A lower bound worked in full for H₂SiPH₂⁺ with P–H at 2.8 Å, (4e, 4o)

The model geometry is Cs, with these bond lengths in Å: Si–P 2.16; Si–H1, Si–H2 1.48; P–H3, P–H4 1.42. Angles: H1–Si–P 120°, H3–P–Si 101°. Dihedrals: H1–Si–P–H3 46°, H2–Si–P–H3 −151°. From there P–H3 and P–H4 are set to 2.8 Å, the pieces moving rigidly. H is the Coulomb Hamiltonian of 4 electrons in the 4 natural orbitals of a ¹A′ CASSCF/cc-pVDZ solution, with 14 inner orbitals (11 a′, 3 a″) kept full.

Orbitals (Cs labels; main atomic weights):
1 (a′): σ(P–H); P 3p 48%, H3/H4 1s 42%
2 (a″): σ(P–H); P 3p 49%, H3/H4 1s 48%
3 (a′): σ*(P–H); H3/H4 1s 58%, P 3p 33%
4 (a″): σ*(P–H); H3/H4 1s 51%, P 3p 46%

With E_pq = Σ_σ a†_pσ a_qσ, and leaving out the constant energy of the nuclei and inner orbitals, H = Σ h_pq E_pq + ½ Σ (pq|rs)(E_pq E_rs − δ_qr E_ps). The integrals below, rounded to whole millihartrees (mEh), define this finite model, whose lower bounds say nothing about the continuum. Those not related to them by permutation symmetry are zero.
h₁₁ = −1271, h₂₂ = −1272, h₃₃ = −1188, h₄₄ = −1189, h₁₃ = 85, h₂₄ = 92
(11|11) = 279, (22|22) = 290, (33|33) = 291, (44|44) = 304, (11|22) = 272, (11|33) = 280, (11|44) = 276, (22|33) = 278, (22|44) = 294, (33|44) = 285
(12|12) = 67, (13|13) = 97, (14|14) = 56, (23|23) = 72, (24|24) = 105, (34|34) = 84
(11|13) = −14, (11|24) = −8, (12|14) = 49, (12|23) = 59, (12|34) = 73, (13|22) = 9, (13|24) = 90, (13|33) = 9, (13|44) = 5, (14|23) = 63, (14|34) = 58, (22|24) = −7, (23|34) = 68, (24|33) = 14, (24|44) = −13

Enclose its lowest singlet energy E by a trial state and a certificate short enough to check.

Energy bounds are rounded outwards (lower ones down, upper ones up), and floors on eigenvalues and the certificate's constant are rounded down. Gaps come from the printed energies.

The determinant Φ with occupations |2200⟩ has E₀ = 2h₁₁ + 2h₂₂ + (11|11) + (22|22) + 4(11|22) − 2(12|12) = −3563. These orthogonal functions have its spin:
E₄₂²Φ/2, with coupling to Φ (24|24) = 105, lies −2h₂₂ + 2h₄₄ − (22|22) + (44|44) − 4(11|22) + 4(11|44) + 2(12|12) − 2(14|14) = 218 above it
E₃₁²Φ/2, with coupling to Φ (13|13) = 97, lies −2h₁₁ + 2h₃₃ − (11|11) + (33|33) − 4(11|22) + 4(22|33) + 2(12|12) − 2(23|23) = 192 above it
E₃₂E₄₁Φ, with squared norm 4 and coupling to Φ −2(13|24) + 4(14|23) = 72
E₃₁²E₄₂²Φ/4, with coupling to Φ 0
E₄₁²Φ/2, with coupling to Φ (14|14) = 56
On Φ and these, H − E₀ has the lower triangle [0; 105, 218; 97, 0, 192; 72, −326, −326, 1118; 0, 97, 105, 72, 376; 56, 67, 84, 106, 72, 201]. The coefficients 1, −0.67, −0.72, −0.33, 0.29, 0.18 give E ≤ −3563 − 387.8674/2.5194 ≤ −3716.95. Full CI, which is numerically exact, gives E ≤ −3750.001, so the correlation energy E₀ − E is 187.001 mEh.

On 4 electrons, H is a sum over pairs of K = (h + h′)/3 + v, where h and h′ act on the pair's two electrons and v is their repulsion. A singlet has on average 3 singlet and 3 triplet pairs. Each costs at least K's lowest eigenvalue for its spin (the D condition). The normalized pair 11 has 2×(−1271)/3 + 279 = −568.3, and 12 has (−1271 − 1272)/3 + 272 ± 67. Here are K's blocks, as rounded lower triangles, each with a floor on its eigenvalues that was proved by exact elimination.
Singlet 11, 13, 22, 24, 33, 44: [−568.3; 20.3, −442.7; 67.0, 83.4, −558.0; 69.3, 136.0, 33.5, −421.3; 97.0, 52.8, 72.0, 96.2, −501.0; 56.0, 82.0, 105.0, 25.0, 84.0, −488.7] ≥ −660.1
Singlet 12, 14, 23, 34: [−508.7; 71.7, −488.0; 96.3, 163.0, −470.0; 153.0, 91.3, 112.7, −423.3] ≥ −644.8
Triplet 12, 14, 23, 34: [−642.7; −26.3, −600.0; 21.7, −17.0, −614.0; 27.0, −24.7, 23.3, −591.3] ≥ −661.1
Triplet 13, 24: [−636.7; 10.0, −631.3] ≥ −644.4
So E ≥ −3×660.1 − 3×661.1 = −3963.6, a gap of 114% of the correlation energy.

Holes give the Q condition. The full shell has the Fock elements F₁₁ = −1271 + 279 + 2×272 − 67 + 2×280 − 97 + 2×276 − 56 = 444, F₂₂ = −1272 + 290 + 2×272 − 67 + 2×278 − 72 + 2×294 − 105 = 462, F₃₃ = −1188 + 291 + 2×280 − 97 + 2×278 − 72 + 2×285 − 84 = 536, F₄₄ = −1189 + 304 + 2×276 − 56 + 2×294 − 105 + 2×285 − 84 = 580, F₁₃ = −9 and F₂₄ = −33, and the energy tr(h + F) = −2898. Its 4 holes have −F for h and the same repulsion, and form 3 singlet and 3 triplet pairs.
Singlet 11, 13, 22, 24, 33, 44: [−17.0; −15.6, 50.3; 67.0, 83.4, −18.0; 69.3, 136.0, 5.7, 51.7; 97.0, 17.0, 72.0, 96.2, −66.3; 56.0, 82.0, 105.0, −2.8, 84.0, −82.7] ≥ −214.1
Singlet 12, 14, 23, 34: [37.0; 52.0, −9.3; 71.0, 163.0, 17.3; 153.0, 66.0, 93.0, −3.0] ≥ −161.8
Triplet 12, 14, 23, 34: [−97.0; −46.0, −121.3; 47.0, −17.0, −126.7; 27.0, −50.0, 43.0, −171.0] ≥ −214.0
Triplet 13, 24: [−143.7; 10.0, −158.3] ≥ −163.5
So E ≥ −2898 − 3×214.1 − 3×214.0 = −4182.3, a gap of 231%.

Subtracting squares first does better. Let γ_pq = ⟨E_pq⟩ and Γ_pq,rs = Σ_στ ⟨a†_pσ a†_qτ a_sτ a_rσ⟩ = Γ_qp,sr = Γ_rs,pq in a real state, so that ⟨H⟩ = Σ h_pq γ_pq + ½ Σ (pr|qs) Γ_pq,rs. ‖B‖² is ⟨B†B⟩ summed over any spin components, and P†_pq = a†_p↑a†_q↓ + a†_q↑a†_p↓ (one term if p = q).
s₁ = ‖P†₁₂ + 0.89P†₂₃ + 0.8P†₁₄ + 0.64P†₃₄‖² = 5.6834 − 1.64γ₁₁ − 1.7921γ₂₂ − 1.2017γ₃₃ − 1.0496γ₄₄ − 2.804γ₁₃ − 2.7392γ₂₄ + Γ₁₂,₁₂ + Γ₁₂,₂₁ + 0.64Γ₁₄,₁₄ + 0.64Γ₁₄,₄₁ + 0.7921Γ₂₃,₂₃ + 0.7921Γ₂₃,₃₂ + 0.4096Γ₃₄,₃₄ + 0.4096Γ₃₄,₄₃ + 1.6Γ₁₂,₁₄ + 1.78Γ₁₂,₂₃ + 1.78Γ₁₂,₃₂ + 1.28Γ₁₂,₃₄ + 1.6Γ₁₂,₄₁ + 1.28Γ₁₂,₄₃ + 1.424Γ₁₄,₂₃ + 1.424Γ₁₄,₃₂ + 1.024Γ₁₄,₃₄ + 1.024Γ₁₄,₄₃ + 1.1392Γ₂₃,₃₄ + 1.1392Γ₂₃,₄₃
s₂ = ‖E₂₄ + 0.84E₁₃ + 0.73E₃₁ + 0.64E₄₂‖² = 0.5329γ₁₁ + 0.4096γ₂₂ + 0.7056γ₃₃ + γ₄₄ + 1.2385Γ₁₃,₃₁ + 1.4096Γ₂₄,₄₂ + 1.2264Γ₁₁,₃₃ + 2.5352Γ₁₂,₃₄ + 2.6144Γ₁₄,₃₂ + 1.28Γ₂₂,₄₄
s₃ = ‖P†₂₂ + 0.9P†₁₁ + 0.51P†₃₃ + 0.5P†₄₄‖² = 2.3201 − 0.81γ₁₁ − γ₂₂ − 0.2601γ₃₃ − 0.25γ₄₄ + 0.405Γ₁₁,₁₁ + 0.5Γ₂₂,₂₂ + 0.13005Γ₃₃,₃₃ + 0.125Γ₄₄,₄₄ + 0.9Γ₁₁,₂₂ + 0.459Γ₁₁,₃₃ + 0.45Γ₁₁,₄₄ + 0.51Γ₂₂,₃₃ + 0.5Γ₂₂,₄₄ + 0.255Γ₃₃,₄₄
s₄ = ‖P†₁₃ + 0.88P†₂₄ + 0.64P†₂₂ + 0.16P†₁₁‖² = 3.984 − 1.0256γ₁₁ − 1.184γ₂₂ − γ₃₃ − 0.7744γ₄₄ − 0.32γ₁₃ − 1.1264γ₂₄ + 0.0128Γ₁₁,₁₁ + Γ₁₃,₁₃ + Γ₁₃,₃₁ + 0.2048Γ₂₂,₂₂ + 0.7744Γ₂₄,₂₄ + 0.7744Γ₂₄,₄₂ + 0.32Γ₁₁,₁₃ + 0.1024Γ₁₁,₂₂ + 0.2816Γ₁₁,₂₄ + 1.28Γ₁₃,₂₂ + 1.76Γ₁₃,₂₄ + 1.76Γ₁₃,₄₂ + 1.1264Γ₂₂,₂₄
s₅ = ‖P†₁₂ − 0.91P†₁₄ − 0.62P†₂₃ + 0.44P†₃₄‖² = 4.8122 − 1.8281γ₁₁ − 1.3844γ₂₂ − 0.578γ₃₃ − 1.0217γ₄₄ + 2.0408γ₁₃ + 2.3656γ₂₄ + Γ₁₂,₁₂ + Γ₁₂,₂₁ + 0.8281Γ₁₄,₁₄ + 0.8281Γ₁₄,₄₁ + 0.3844Γ₂₃,₂₃ + 0.3844Γ₂₃,₃₂ + 0.1936Γ₃₄,₃₄ + 0.1936Γ₃₄,₄₃ − 1.82Γ₁₂,₁₄ − 1.24Γ₁₂,₂₃ − 1.24Γ₁₂,₃₂ + 0.88Γ₁₂,₃₄ − 1.82Γ₁₂,₄₁ + 0.88Γ₁₂,₄₃ + 1.1284Γ₁₄,₂₃ + 1.1284Γ₁₄,₃₂ − 0.8008Γ₁₄,₃₄ − 0.8008Γ₁₄,₄₃ − 0.5456Γ₂₃,₃₄ − 0.5456Γ₂₃,₄₃
s₆ = ‖P†₁₁ − 0.65P†₁₃ + 0.55P†₂₄ + 0.01P†₂₂‖² = 2.4501 − 1.4225γ₁₁ − 0.3026γ₂₂ − 0.4225γ₃₃ − 0.3025γ₄₄ + 1.3γ₁₃ − 0.011γ₂₄ + 0.5Γ₁₁,₁₁ + 0.4225Γ₁₃,₁₃ + 0.4225Γ₁₃,₃₁ + 0.00005Γ₂₂,₂₂ + 0.3025Γ₂₄,₂₄ + 0.3025Γ₂₄,₄₂ − 1.3Γ₁₁,₁₃ + 0.01Γ₁₁,₂₂ + 1.1Γ₁₁,₂₄ − 0.013Γ₁₃,₂₂ − 0.715Γ₁₃,₂₄ − 0.715Γ₁₃,₄₂ + 0.011Γ₂₂,₂₄

In ⟨H⟩ − 48.3s₁ − 21s₂ − 41.2s₃ − 31s₄ − 5s₅ − 2s₆, these coefficients change:
constant: −5.6834×48.3 − 2.3201×41.2 − 3.984×31 − 4.8122×5 − 2.4501×2 ≥ −522.57
γ₁₁: −1271 + 1.64×48.3 − 0.5329×21 + 0.81×41.2 + 1.0256×31 + 1.8281×5 + 1.4225×2 ≈ −1125.83
γ₂₂: −1272 + 1.7921×48.3 − 0.4096×21 + 41.2 + 1.184×31 + 1.3844×5 + 0.3026×2 ≈ −1108.61
γ₃₃: −1188 + 1.2017×48.3 − 0.7056×21 + 0.2601×41.2 + 31 + 0.578×5 + 0.4225×2 ≈ −1099.32
γ₄₄: −1189 + 1.0496×48.3 − 21 + 0.25×41.2 + 0.7744×31 + 1.0217×5 + 0.3025×2 ≈ −1119.28
γ₁₃: 170 + 2.804×48.3 + 0.32×31 − 2.0408×5 − 1.3×2 ≈ 302.55
γ₂₄: 184 + 2.7392×48.3 + 1.1264×31 − 2.3656×5 + 0.011×2 ≈ 339.42
Γ₁₁,₁₁: 139.5 − 0.405×41.2 − 0.0128×31 − 0.5×2 ≈ 121.42
Γ₁₂,₁₂: 272 − 48.3 − 5 = 218.7
Γ₁₂,₂₁: 67 − 48.3 − 5 = 13.7
Γ₁₃,₁₃: 280 − 31 − 0.4225×2 ≈ 248.16
Γ₁₃,₃₁: 97 − 1.2385×21 − 31 − 0.4225×2 ≈ 39.15
Γ₁₄,₁₄: 276 − 0.64×48.3 − 0.8281×5 ≈ 240.95
Γ₁₄,₄₁: 56 − 0.64×48.3 − 0.8281×5 ≈ 20.95
Γ₂₂,₂₂: 145 − 0.5×41.2 − 0.2048×31 − 0.00005×2 ≈ 118.05
Γ₂₃,₂₃: 278 − 0.7921×48.3 − 0.3844×5 ≈ 237.82
Γ₂₃,₃₂: 72 − 0.7921×48.3 − 0.3844×5 ≈ 31.82
Γ₂₄,₂₄: 294 − 0.7744×31 − 0.3025×2 ≈ 269.39
Γ₂₄,₄₂: 105 − 1.4096×21 − 0.7744×31 − 0.3025×2 ≈ 50.79
Γ₃₃,₃₃: 145.5 − 0.13005×41.2 ≈ 140.14
Γ₃₄,₃₄: 285 − 0.4096×48.3 − 0.1936×5 ≈ 264.25
Γ₃₄,₄₃: 84 − 0.4096×48.3 − 0.1936×5 ≈ 63.25
Γ₄₄,₄₄: 152 − 0.125×41.2 = 146.85
Γ₁₁,₁₃: −28 − 0.32×31 + 1.3×2 = −35.32
Γ₁₁,₂₂: 67 − 0.9×41.2 − 0.1024×31 − 0.01×2 ≈ 26.73
Γ₁₁,₂₄: 98 − 0.2816×31 − 1.1×2 ≈ 87.07
Γ₁₁,₃₃: 97 − 1.2264×21 − 0.459×41.2 ≈ 52.33
Γ₁₁,₄₄: 56 − 0.45×41.2 = 37.46
Γ₁₂,₁₄: −16 − 1.6×48.3 + 1.82×5 = −84.18
Γ₁₂,₂₃: 118 − 1.78×48.3 + 1.24×5 ≈ 38.23
Γ₁₂,₃₂: 18 − 1.78×48.3 + 1.24×5 ≈ −61.77
Γ₁₂,₃₄: 180 − 1.28×48.3 − 2.5352×21 − 0.88×5 ≈ 60.54
Γ₁₂,₄₁: 98 − 1.6×48.3 + 1.82×5 = 29.82
Γ₁₂,₄₃: 126 − 1.28×48.3 − 0.88×5 ≈ 59.78
Γ₁₃,₂₂: 118 − 1.28×31 + 0.013×2 ≈ 78.35
Γ₁₃,₂₄: 146 − 1.76×31 + 0.715×2 = 92.87
Γ₁₃,₄₂: 126 − 1.76×31 + 0.715×2 = 72.87
Γ₁₄,₂₃: 146 − 1.424×48.3 − 1.1284×5 ≈ 71.58
Γ₁₄,₃₂: 180 − 1.424×48.3 − 2.6144×21 − 1.1284×5 ≈ 50.68
Γ₁₄,₃₄: 10 − 1.024×48.3 + 0.8008×5 ≈ −35.46
Γ₁₄,₄₃: 116 − 1.024×48.3 + 0.8008×5 ≈ 70.54
Γ₂₂,₂₄: −14 − 1.1264×31 − 0.011×2 ≈ −48.94
Γ₂₂,₃₃: 72 − 0.51×41.2 ≈ 50.99
Γ₂₂,₄₄: 105 − 1.28×21 − 0.5×41.2 = 57.52
Γ₂₃,₃₄: 136 − 1.1392×48.3 + 0.5456×5 ≈ 83.7
Γ₂₃,₄₃: 28 − 1.1392×48.3 + 0.5456×5 ≈ −24.3
Γ₃₃,₄₄: 84 − 0.255×41.2 ≈ 73.49
Sharing each, unrounded, among its equal moments gives new integrals, and a new K.
Singlet 11, 13, 22, 24, 33, 44: [−507.72; 46.34, −454.42; 26.73, 55.40, −502.97; 61.57, 82.87, 45.39, −422.46; 52.33, 84.04, 50.99, 96.17, −452.60; 37.46, 82.02, 57.52, 61.62, 73.49, −452.49] ≥ −540.85
Singlet 12, 14, 23, 34: [−512.41; 29.39, −486.48; 38.65, 61.13, −466.34; 60.16, 67.97, 86.27, −412.04] ≥ −540.85
Triplet 12, 14, 23, 34: [−539.81; −0.43, −528.37; −0.42, 10.45, −529.98; 0.38, −2.58, −2.57, −538.54] ≥ −539.94
Triplet 13, 24: [−532.71; 10.00, −524.03] ≥ −539.28
So E ≥ −522.57 − 3×540.85 − 3×539.94 = −3764.94, a gap of 8.0%, and with the short trial state −3764.94 ≤ E ≤ −3716.95.

What each square buys, with the weights optimized afresh each time:
square | E ≥ with those up to it | E ≥ with all but it
s₁ | −3891.6 | −3894.6
s₂ | −3830.0 | −3866.1
s₃ | −3789.4 | −3807.1
s₄ | −3776.1 | −3787.7
s₅ | −3766.2 | −3774.0
s₆ | −3764.6 | −3766.2

A semidefinite program over all squares of aa, a†a† and a†a (DQG) certifies −3753.00 (a gap of 1.6%, in 0.02 s). Adding T1 and T2′, the sums of two squares of cubic operators whose three-electron terms cancel, gives −3750.018 (a gap of 0.0091%, in 0.05 s).